Choosing operators to bound an observable: 4 electrons in 4 orbitals of pyridazine with its C6–H10 bond stretched to 2.30 Å

Pyridazine (C₄H₄N₂, SMILES c1ccnnc1, with its heavy atoms numbered from the left), with its C6–H10 bond stretched from 1.08 to 2.30 Å. Bond lengths in Å: N4–N5 1.30; N5–C6 1.32; C1–C6 1.39. We keep 4 electrons in 4 localized RHF/6-31G orbitals, and freeze the other 38. Filled in the mean field: 1 = σ(C6–H10), 2 = π(N4–N5–C6). Empty: 3 = π*(C1–C6–N5), 4 = σ*(C6–H10).

Let a_p and b_p remove an up and a down electron from orbital p, and E_pq = a_p†a_q + b_p†b_q. Then H = Σ h_pq E_pq + ½ Σ (pq|rs) (E_pq E_rs − δ_qr E_ps) is defined by these rounded integrals, with h_pq = h_qp and (pq|rs) = (qp|rs) = (rs|pq). Any others are set to zero. That can drop small repulsion integrals. With that and the rounding, this H is only a model of the active space. Energies are in millihartree.
h11 = −1346, h22 = −1452, h33 = −1079, h44 = −1202, h14 = −169, h23 = 35
(11|11) = 447, (11|22) = 250, (11|33) = 311, (11|44) = 453, (22|22) = 445, (22|33) = 396, (22|44) = 272, (33|33) = 457, (33|44) = 337, (44|44) = 486
(12|12) = 6, (13|13) = 16, (14|14) = 174, (23|23) = 91, (24|24) = 6, (34|34) = 17
(11|14) = 12, (11|23) = −50, (22|14) = 81, (22|23) = 56, (33|14) = 121, (33|23) = −21, (44|14) = 11, (44|23) = −51
(12|13) = −9, (12|24) = 5, (12|34) = −9, (13|24) = −8, (13|34) = 16, (14|23) = −33, (24|34) = −8

E₀ is the lowest energy of this finite-basis H for 4 electrons with total spin 0. ⟨H⟩ is linear in the moments γ_pq = ⟨E_pq⟩ and Γ(pq|rs) = ⟨E_pq E_rs⟩ − δ_qr γ_ps, the spin-free one- and two-electron reduced density matrices (RDMs). As H is real, we can take the state to be real, with γ_pq = γ_qp and Γ(pq|rs) = Γ(rs|pq) = Γ(qp|sr). Minimizing ⟨H⟩ over all values of the moments that meet a chosen set of necessary conditions is a semidefinite program, and gives a lower bound (the variational 2-RDM method, or bootstrap).

Our operators are the excitations E_pq, the triplet excitations M_pq = √6 b_p†a_q, the singlet pairs S_pq = b_q a_p + b_p a_q, the triplet pairs T_pq = √6 a_q a_p, the hole pairs S† and T†, and c_p = √2 a_p and c†. The square roots only clear fractions. Averaging a state over all directions of its spin leaves γ and Γ unchanged, so we always do so, for trial states too. Then γ and Γ determine the averages of our operators' products. Normal ordering gives
⟨E_pq†E_rs⟩ = δ_pr γ_qs + Γ(qp|rs)
⟨M_pq†M_rs⟩ = 3δ_pr γ_qs − Γ(qp|rs) − 2Γ(qs|rp)
⟨S_pq†S_rs⟩ = Γ(pr|qs) + Γ(ps|qr)
⟨T_pq†T_rs⟩ = Γ(pr|qs) − Γ(ps|qr)
For holes, add 2δ_pq w_rs + 2δ_rs w_pq − δ_ps w_rq − δ_rq w_ps to each Γ(pq|rs), where w = δ − γ.

The N-representability conditions that we impose are:
- Sum rules, two for the number of electrons and one for the total spin: Σ γ_pp = 4, Σ_r Γ(pq|rr) = 3γ_pq and Σ_r Γ(pr|rq) = 0.
- Box bounds: 0 ≤ γ_pp ≤ 2, 0 ≤ Γ(pp|qq) ≤ 4, and any other γ is within ±1 and Γ within ±2.
- ⟨A†A⟩ ≥ 0 for each single operator A above.
- The square O†O has ⟨O†O⟩ ≥ 0 for every real combination O of the operators in a chosen basis, so that their moment matrix ⟨A†B⟩ is positive semidefinite. It has a block for each type of operator, and the constant 1 counts as type E. Complete blocks give the P (S, T), Q (S†, T†) and G (E, M) conditions.

This H is small enough to diagonalize, so we do that first. To make a trial state, we take the main kets of the exact lowest state, and optimize and round their amplitudes. This trial state, which we don't normalize, gives an upper bound. In its kets, pq creates the singlet pair a_p†b_q† + a_q†b_p†, and pp creates a_p†b_p†.
ψ = 50|11 22⟩ − 18|22 44⟩ − 5|11 33⟩ + 2|33 44⟩ − |12 34⟩
Its energy is U ≈ −3789.183, and its correlation energy, counted from its first ket, is 73. The orbitals hold 1.77, 1.98, 0.02 and 0.23 electrons. By the gap we mean U minus the lower bound, and by a gain or loss a rise or fall of the lower bound. We also solve with complete blocks beforehand, and use that bound and E₀ to judge our progress and decide when to stop.

We want to bound X = Γ(23|23) in the lowest state with this number and spin. It is twice the amplitude for moving a pair between orbitals 2 and 3, and is −0.200 in ψ. That lowest state has ⟨H⟩ ≤ U, so we add that to the conditions, and find the least and the greatest X that they allow. We start from an empty basis, and add 15 operators by a greedy search for the energy's bound. That gives this basis:
Block E: E14, E23, E32, E33
Block M: M14, M22, M23, M33, M41
Block S†: all but S12†, S13†, S24† and S34†

We first find the interval that complete blocks allow, so that we can stop if ours gets nearly as narrow. At each step we look for single operators or groups of up to three that would rule out the solution at either end, and shortlist them by cheap estimates that use ψ. We try each candidate by solving for both ends again, and keep the one that narrows the interval most per operator. Those that we show or work through are picked afterwards: the winner, the best for each end and for the energy, and a sample that favours the better ones. We give each with the lowest eigenvalue that its block would have at each end's solution, and with what it would gain for the energy's own lower bound. The ends are rounded outwards, and their rises and falls follow from the rounded ends. Choices are made before rounding, and ties or very near ties are broken arbitrarily. Gains, losses and computed bounds follow from the rounded gaps, so a very small gain or loss shows as zero. Moments, matrix entries, weights and other diagnostics are each rounded from unrounded values, so they can disagree in the last digits, or show as zero when small. Numbers are computed in floating point unless they are called proved. Proved bounds are also rounded outwards, and the proof rounds U up. By the minimizer we mean the optimal moments, taken near their analytic centre if they aren't unique.

Step 1. Now −0.757 ≤ X ≤ 0.587, and the gap is 93.4. We try 14 candidates, and show 8.
The solution with the greatest X has Γ(14|23) = 0.92 (0.04 in ψ; coefficient −66 in ⟨H⟩, counting every term with this moment), Γ(14|32) = 0.35 (−0.02 in ψ; coefficient −66 in ⟨H⟩), γ11 = 1.47, γ33 = 0.24, γ44 = 0.53, Γ(14|14) = −0.79, Γ(14|41) = 0.01 and Γ(23|32) = 0.00. For O = E23 − 0.8 E14 − 0.7 E41,
⟨O†O⟩ = [γ33 + Γ(23|32)] + 0.64[γ44 + Γ(14|41)] + 0.49[γ11 + Γ(14|41)] − 1.6Γ(14|32) − 1.4Γ(14|23) + 1.12Γ(14|14) = 0.24 + 0.35 + 0.73 − 0.56 − 1.29 − 0.88 = −1.41, against 0.30 in ψ.
add | eigenvalue at the least X | at the greatest | rise of the least X | fall of the greatest | gain for the energy
E22 | −0.14 | −0.10 | 0.016 | 0.020 | 4.5
E41 | −0.47 | −0.72 | 0.059 | 0.221 | 36.0
E44 | −2.3 | −1.7 | 0.023 | 0.051 | 8.8
M11 | −1.9 | −1.9 | 0.031 | 0.068 | 14.2
M32 | −0.85 | −0.35 | 0.035 | 0.063 | 4.1
T24, T34 | −3.0 | −2.9 | 0.010 | 0.025 | 5.9
T12†, T13† | −3.0 | −2.9 | 0.010 | 0.025 | 5.9
T14†, T23† | −4.0 | −4.0 | 0.006 | 0.015 | 4.0
We keep E41, which moves an electron from σ(C6–H10) to σ*(C6–H10).

Step 2. Now −0.698 ≤ X ≤ 0.366, and the gap is 57.4. We try 13 candidates, and show 8.
The solution with the greatest X has Γ(23|44) = 2 (0.00 in ψ; coefficient −102 in ⟨H⟩), γ33 = 0.17, γ44 = 0.30, Γ(23|32) = 0.00 and Γ(44|44) = 0.12. For O = E23 − 0.9 E44,
⟨O†O⟩ = [γ33 + Γ(23|32)] + 0.81[γ44 + Γ(44|44)] − 1.8Γ(23|44) = 0.17 + 0.34 − 3.60 = −3.09, against 0.39 in ψ.
add | at the least | at the greatest | rise | fall | energy
1 | −0.19 | −0.063 | 0.020 | 0.013 | 2.4
E22 | −0.070 | −0.012 | 0.008 | 0.003 | 1.1
E44 | −2.5 | −2.1 | 0.075 | 0.091 | 12.4
M11 | −2.0 | −1.9 | 0.030 | 0.063 | 9.8
M21, M34, M43 | −4.2 | −5.0 | 0.019 | 0.137 | 18.0
M44 | −1.6 | −1.7 | 0.030 | 0.063 | 9.8
S14, S44 | −0.57 | −0.41 | 0.047 | 0.074 | 9.8
S33, S44 | −2.5 | −3.1 | 0.012 | 0.108 | 14.1
We keep E44, which counts the electrons in σ*(C6–H10).

Step 3. Now −0.623 ≤ X ≤ 0.275, and the gap is 45.0. We try 11 candidates, and show 8.
The solution with the greatest X has Γ(34|34) = −1.76 (0.00 in ψ; coefficient 17 in ⟨H⟩), Γ(33|33) = 0 and Γ(44|44) = 0.16. For O = S33 + S44,
⟨O†O⟩ = 2Γ(33|33) + 2Γ(44|44) + 4Γ(34|34) = 0.00 + 0.32 − 7.04 = −6.72, against 0.50 in ψ.
add | at the least | at the greatest | rise | fall | energy
E11 | −0.019 | −0.0050 | 0.002 | 0.002 | 0.2
E12, E13, E24 | −2.7 | −2.8 | 0.027 | 0.051 | 7.9
E13, E24, E34 | −2.7 | −2.8 | 0.027 | 0.053 | 8.1
M11 | −3.8 | −3.9 | 0.014 | 0.030 | 5.1
M11, M32, M44 | −6.0 | −7.2 | 0.050 | 0.067 | 9.8
M32 | −0.66 | −0.21 | 0.034 | 0.034 | 4.0
M44 | −3.5 | −3.8 | 0.014 | 0.030 | 5.1
S33, S44 | −2.8 | −3.4 | 0.024 | 0.113 | 13.5
We keep S33 and S44.

Step 4. Now −0.599 ≤ X ≤ 0.162, and the gap is 31.5. We try 15 candidates, and show 7.
The solution with the greatest X has Γ(24|43) = −2 (0.00 in ψ; coefficient −16 in ⟨H⟩), γ33 = 0.06, γ44 = 0.31, Γ(22|33) = 0.00, Γ(23|32) = 0.00, Γ(23|44) = 0.10 and Γ(44|44) = 0.25. For O = M23 − M44,
⟨O†O⟩ = [3γ33 − 2Γ(22|33) − Γ(23|32)] + [3γ44 − 3Γ(44|44)] + 2[Γ(23|44) + 2Γ(24|43)] = 0.18 + 0.18 − 7.80 = −7.44, against 0.07 in ψ.
add | at the least | at the greatest | rise | fall | energy
E22 | −0.018 | −0.00069 | 0.003 | 0.000 | 0.6
M11 | −3.9 | −3.9 | 0.018 | 0.058 | 5.2
M11, M32, M44 | −6.1 | −7.0 | 0.058 | 0.085 | 10.0
M32 | −0.56 | −0.085 | 0.030 | 0.034 | 4.5
M44 | −3.5 | −3.8 | 0.018 | 0.058 | 5.2
S14 | −0.21 | −0.27 | 0.008 | 0.036 | 3.2
S22 | −0.30 | −0.027 | 0.065 | 0.010 | 4.7
We keep M11, which flips the spin in σ(C6–H10).

Step 5. Now −0.581 ≤ X ≤ 0.104, and the gap is 26.31. We try 12 candidates, and show 10.
The solution with the greatest X has Γ(12|43) = 2 (0.00 in ψ; coefficient −18 in ⟨H⟩), Γ(13|42) = −2.00 (0.00 in ψ; coefficient −16 in ⟨H⟩), Γ(11|44) = 0.01, Γ(14|41) = 0.01, Γ(22|33) = 0.01 and Γ(23|32) = 0.01. For O = T14 − T23,
⟨O†O⟩ = [Γ(11|44) − Γ(14|41)] + [Γ(22|33) − Γ(23|32)] − 2[Γ(12|43) − Γ(13|42)] = 0.00 + 0.00 − 8.00 = −8.00, against less than 0.01 in ψ.
add | at the least | at the greatest | rise | fall | energy
1 | −0.021 | −0.00095 | 0.006 | 0.000 | 0.89
E11 | −0.063 | −0.0068 | 0.016 | 0.003 | 1.37
E13, E24 | −2.0 | −2.0 | 0.018 | 0.041 | 4.00
E22 | −0.025 | −0.00049 | 0.006 | 0.000 | 0.79
M32 | −0.50 | −0.056 | 0.040 | 0.027 | 4.77
S11 | −0.36 | −0.20 | 0.031 | 0.028 | 4.89
S14 | −0.26 | −0.27 | 0.020 | 0.043 | 4.46
S22 | −0.30 | −0.0080 | 0.071 | 0.001 | 3.73
T14, T23 | −4.0 | −4.0 | 0.018 | 0.041 | 3.98
T14†, T23† | −4.0 | −4.0 | 0.018 | 0.041 | 3.98
We keep S22, which takes a singlet pair from π(N4–N5–C6).

Step 6. Now −0.510 ≤ X ≤ 0.103, and the gap is 22.58. We try 11 candidates, and show 6.
The solution with the least X has Γ(13|24) = 0.61 (0.04 in ψ; coefficient −16 in ⟨H⟩) and Γ(23|23) = −0.51 (−0.20 in ψ; coefficient 91 in ⟨H⟩). For A = M23, B = M41 and C = M32,
⟨A†A⟩ = 3γ33 − 2Γ(22|33) − Γ(23|32) = 0.50
⟨A†B⟩ = −2Γ(13|24) − Γ(14|23) = −1.47, ⟨B†B⟩ = 3γ11 − 2Γ(11|44) − Γ(14|41) = 5.13
⟨A†C⟩ = −3Γ(23|23) = 1.53, ⟨B†C⟩ = −2Γ(12|34) − Γ(14|32) = −0.48, ⟨C†C⟩ = 3γ22 − 2Γ(22|33) − Γ(23|32) = 5.48
So O = A + 0.3B − 0.2C has ⟨O†O⟩ = −0.26, against 0.48 in ψ.
add | at the least | at the greatest | rise | fall | energy
E13, E24 | −2.0 | −2.0 | 0.024 | 0.040 | 3.95
M32 | −0.51 | −0.056 | 0.056 | 0.027 | 4.00
S11 | −0.18 | −0.20 | 0.019 | 0.030 | 4.75
S14 | −0.22 | −0.27 | 0.025 | 0.043 | 5.09
S23 | −0.048 | −0.065 | 0.005 | 0.006 | 0.40
T14, T23 | −4.0 | −4.0 | 0.025 | 0.040 | 3.99
We keep M32, which moves an electron from π(N4–N5–C6) to π*(C1–C6–N5) and flips its spin.

Step 7. Now −0.454 ≤ X ≤ 0.076, and the gap is 18.58. We try 11 candidates, and show 5.
The solution with the greatest X has Γ(13|43) = −0.13 (0.00 in ψ; coefficient 32 in ⟨H⟩), Γ(11|44) = 0.01, Γ(14|41) = 0.01 and Γ(33|33) = 0.00. For O = S14 + S33,
⟨O†O⟩ = [Γ(11|44) + Γ(14|41)] + 2Γ(33|33) + 4Γ(13|43) = 0.02 + 0.00 − 0.52 = −0.50, against 0.041 in ψ.
add | at the least | at the greatest | rise | fall | energy
1 | −0.019 | −0.00093 | 0.008 | 0.000 | 0.66
E13, E24 | −2.0 | −2.0 | 0.027 | 0.037 | 3.95
E22 | −0.017 | −0.0010 | 0.006 | 0.000 | 0.58
S14 | −0.22 | −0.24 | 0.034 | 0.033 | 4.71
T14†, T23† | −4.0 | −4.0 | 0.028 | 0.037 | 3.99
We keep S14, which takes a singlet pair from σ(C6–H10) and σ*(C6–H10).

Step 8. Now −0.420 ≤ X ≤ 0.043, and the gap is 13.87. We try 10 candidates, and show 5.
The solution with the greatest X has Γ(13|42) = −2 (0.00 in ψ; coefficient −16 in ⟨H⟩) and Γ(12|43) = 2.00 (0.00 in ψ; coefficient −18 in ⟨H⟩). For A = T14† and B = T23†,
⟨A†A⟩ = 6 − 3γ11 − 3γ44 + Γ(11|44) − Γ(14|41) = 0
⟨A†B⟩ = Γ(12|43) − Γ(13|42) = 4.00, ⟨B†B⟩ = 6 − 3γ22 − 3γ33 + Γ(22|33) − Γ(23|32) = 0
So O = A − B has ⟨O†O⟩ = −8.0, against less than 0.01 in ψ.
add | at the least | at the greatest | rise | fall | energy
1 | −0.014 | −0.0017 | 0.007 | 0.001 | 0.45
E22 | −0.013 | −0.0015 | 0.006 | 0.001 | 0.43
M13, M24 | −2.0 | −2.0 | 0.034 | 0.041 | 3.99
S11 | −0.17 | −0.17 | 0.035 | 0.032 | 3.98
T14†, T23† | −4.0 | −4.0 | 0.034 | 0.041 | 4.00
We keep S11, which takes a singlet pair from σ(C6–H10).

Step 9. Now −0.385 ≤ X ≤ 0.011, and the gap is 9.89. We try 8 candidates, and show 5.
The solution with the greatest X has Γ(12|43) = 2 (0.00 in ψ; coefficient −18 in ⟨H⟩), γ11 = 1.77, γ33 = 0.02, Γ(12|21) = −1.75 and Γ(34|43) = 0.00. For O = E21 − E43,
⟨O†O⟩ = [γ11 + Γ(12|21)] + [γ33 + Γ(34|43)] − 2Γ(12|43) = 0.02 + 0.02 − 4.00 = −3.96, against 0.04 in ψ.
add | at the least | at the greatest | rise | fall | energy
E11 | −0.0083 | −0.00060 | 0.004 | 0.000 | 0.24
E21, E43 | −1.9 | −2.0 | 0.041 | 0.046 | 3.92
T14, T23 | −4.0 | −4.0 | 0.043 | 0.047 | 4.00
M13, M24 | −2.0 | −2.0 | 0.043 | 0.047 | 3.99
T14†, T23† | −4.0 | −4.0 | 0.043 | 0.047 | 4.00
We keep T14 and T23.

Step 10. Now −0.342 ≤ X ≤ −0.036, and the gap is 5.89. We try 11 candidates, and show 7.
The solution with the least X has Γ(14|23) = 0.20 (0.04 in ψ; coefficient −66 in ⟨H⟩), Γ(13|24) = 0.14 (0.04 in ψ; coefficient −16 in ⟨H⟩), Γ(11|22) = 3.38, Γ(12|21) = −1.68, Γ(33|44) = 0.016 and Γ(34|43) = 0.000. For O = S34 − 0.2 S12,
⟨O†O⟩ = [Γ(33|44) + Γ(34|43)] + 0.04[Γ(11|22) + Γ(12|21)] − 0.4[Γ(13|24) + Γ(14|23)] = 0.016 + 0.068 − 0.136 = −0.052, against 0.047 in ψ.
add | at the least | at the greatest | rise | fall | energy
E11 | −0.0074 | −0.0013 | 0.005 | 0.001 | 0.24
E22 | −0.0074 | −0.0016 | 0.005 | 0.001 | 0.26
M24, M31 | −0.059 | −0.049 | 0.002 | 0.013 | 0.14
M24, M31, M43 | −0.10 | −0.19 | 0.003 | 0.020 | 0.41
S12, S34 | −0.052 | −0.040 | 0.005 | 0.024 | 0.64
S23 | −0.051 | −0.093 | 0.003 | 0.007 | 0.30
S12†, S34† | −0.051 | −0.040 | 0.005 | 0.024 | 0.61
We keep S12 and S34.

Step 11. Now −0.337 ≤ X ≤ −0.060, and the gap is 5.25. We try 12 candidates, and show 8.
The solution with the greatest X has Γ(24|34) = 0.066 (0.00 in ψ; coefficient −16 in ⟨H⟩), Γ(11|11) = 1.76, Γ(12|13) = −0.02, Γ(14|14) = −0.62, Γ(22|33) = 0.00, Γ(23|32) = 0.00 and Γ(44|44) = 0.22. For O = S23 − S44 − 0.3 S11,
⟨O†O⟩ = [Γ(22|33) + Γ(23|32)] + 2Γ(44|44) + 0.18Γ(11|11) − 4Γ(24|34) − 1.2Γ(12|13) + 1.2Γ(14|14) = 0.00 + 0.44 + 0.32 − 0.26 + 0.02 − 0.74 = −0.22, against 0.014 in ψ.
add | at the least | at the greatest | rise | fall | energy
E11 | −0.0073 | −0.0012 | 0.006 | 0.001 | 0.24
E12, E24, E43 | −0.070 | −0.065 | 0.013 | 0.012 | 1.34
E12, E43 | −0.064 | −0.0083 | 0.010 | 0.004 | 1.04
E21, E34 | −0.063 | −0.0084 | 0.010 | 0.004 | 1.05
E22 | −0.0074 | −0.0020 | 0.006 | 0.002 | 0.27
M24, M43 | −0.011 | −0.19 | 0.000 | 0.008 | 0.25
S13 | −0.011 | −0.0066 | 0.002 | 0.002 | 0.12
S23 | −0.049 | −0.11 | 0.003 | 0.011 | 0.31
We keep S23, which takes a singlet pair from π(N4–N5–C6) and π*(C1–C6–N5).

Step 12. Now −0.334 ≤ X ≤ −0.071, and the gap is 4.94. We try 11 candidates, and show 9.
The solution with the greatest X has Γ(14|23) = 0.14 (0.04 in ψ; coefficient −66 in ⟨H⟩). For A = S34, B = S12 and C = S24,
⟨A†A⟩ = Γ(33|44) + Γ(34|43) = 0.01967
⟨A†B⟩ = Γ(13|24) + Γ(14|23) = 0.18696, ⟨B†B⟩ = Γ(11|22) + Γ(12|21) = 1.777
⟨A†C⟩ = Γ(23|44) + Γ(24|43) = 0.0068, ⟨B†C⟩ = Γ(12|24) + Γ(14|22) = 0.010, ⟨C†C⟩ = Γ(22|44) + Γ(24|42) = 0.23
So O = A − 0.105B − 0.03C has ⟨O†O⟩ = −0.00014, against 0.010 in ψ.
add | at the least | at the greatest | rise | fall | energy
1 | −0.0075 | −0.0028 | 0.006 | 0.003 | 0.36
E11 | −0.0076 | −0.0027 | 0.006 | 0.003 | 0.37
E12, E13, E43 | −0.067 | −0.014 | 0.011 | 0.009 | 1.36
E12, E43 | −0.065 | −0.012 | 0.011 | 0.008 | 1.34
E21, E34 | −0.065 | −0.012 | 0.011 | 0.007 | 1.35
E22 | −0.0075 | −0.0028 | 0.006 | 0.003 | 0.36
S13 | −0.010 | −0.0038 | 0.001 | 0.001 | 0.12
S24 | −0.000067 | −0.00014 | 0.000 | 0.001 | 0.00
T13, T24 | −0.030 | −0.0053 | 0.000 | 0.002 | 0.45
We keep E12 and E43.

Step 13. Now −0.323 ≤ X ≤ −0.079, and the gap is 3.60. We try 18 candidates, and show 5.
The solution with the greatest X has Γ(14|23) = 0.14 (0.04 in ψ; coefficient −66 in ⟨H⟩). For A = M24 and B = M31,
⟨A†A⟩ = 3γ44 − 2Γ(22|44) − Γ(24|42) = 0.009
⟨A†B⟩ = −Γ(13|24) − 2Γ(14|23) = −0.32, ⟨B†B⟩ = 3γ11 − 2Γ(11|33) − Γ(13|31) = 5.28
So O = A + 0.06B has ⟨O†O⟩ = −0.010, against 0.016 in ψ.
add | at the least | at the greatest | rise | fall | energy
E11, E22 | −0.0085 | −0.016 | 0.024 | 0.022 | 1.06
E34, E42 | −0.0032 | −0.0024 | 0.001 | 0.001 | 0.12
M13, M24, M31 | 0 | −0.014 | 0.000 | 0.003 | 0.00
M24, M31 | 0 | −0.011 | 0.000 | 0.003 | 0.00
S13 | −0.0033 | −0.0037 | 0.001 | 0.001 | 0.08
We keep E11 and E22.

Step 14. Now −0.299 ≤ X ≤ −0.101, and the gap is 2.540. We try 10 candidates, and show 9.
The solution with the greatest X has γ33 = 0.009 (0.022 in ψ) and Γ(12|34) = 0.044 (0.032 in ψ; coefficient −18 in ⟨H⟩). For A = E43, B = E12 and C = E13,
⟨A†A⟩ = γ33 + Γ(34|43) = 0.008467
⟨A†B⟩ = Γ(12|34) = 0.04401, ⟨B†B⟩ = γ22 + Γ(12|21) = 0.2288
⟨A†C⟩ = Γ(13|34) = −0.00016, ⟨B†C⟩ = γ23 + Γ(12|31) = 0.0009, ⟨C†C⟩ = γ33 + Γ(13|31) = 0.0014
So O = A − 0.2B + 0.2C has ⟨O†O⟩ = −0.000065, against 0.017 in ψ.
add | at the least | at the greatest | rise | fall | energy
E13 | −0.00010 | −0.000076 | 0.000 | 0.000 | 0.000
E21 | −0.0069 | −0.000010 | 0.002 | 0.000 | 0.068
E21, E34 | −0.032 | −0.0048 | 0.008 | 0.003 | 0.355
E24 | −0.00044 | −0.00082 | 0.000 | 0.000 | 0.015
E34 | −0.0070 | −0.0015 | 0.002 | 0.001 | 0.135
E42 | −0.00083 | −0.00025 | 0.000 | 0.000 | 0.022
S13 | −0.00087 | −0.0013 | 0.000 | 0.000 | 0.035
S12†, S13†, S34† | −0.000049 | 0 | 0.000 | 0.000 | 0.000
S12†, S24†, S34† | −0.00087 | −0.00035 | 0.000 | 0.000 | 0.010
We keep E21 and E34.

We have added 20 operators. We stop here, because little is left to gain in this way. A greedy search for the energy's bound, in which we allow larger groups, would have added the constant, E12, E21, E22, E34, E41, E43, E44, M11, M32, S11, S12, S14, S22, S23, S33, S34, S44, T14 and T23 instead.
basis | least X | greatest X | energy's gap
chosen for X | −0.291 | −0.104 | 2.185
chosen for the energy | −0.291 | −0.104 | 2.185
complete | −0.290 | −0.106 | 2.128

For a proof, we bound H + fX from below with our basis, where 1/|f| is about the multiplier of the energy condition at each end. The certificates, rounded to rational numbers and verified in exact arithmetic, prove that in every state with this number and spin:
⟨H⟩ + 49X ≥ −3803.44, so ⟨H⟩ ≤ −3789.18 gives X ≥ −0.292.
⟨H⟩ − 45X ≥ −3784.47, so ⟨H⟩ ≤ −3789.18 gives X ≤ −0.104.
So we have proved −0.292 ≤ X ≤ −0.104 in the lowest state of this H with this number and spin. The exact state from our earlier diagonalization has X ≈ −0.185.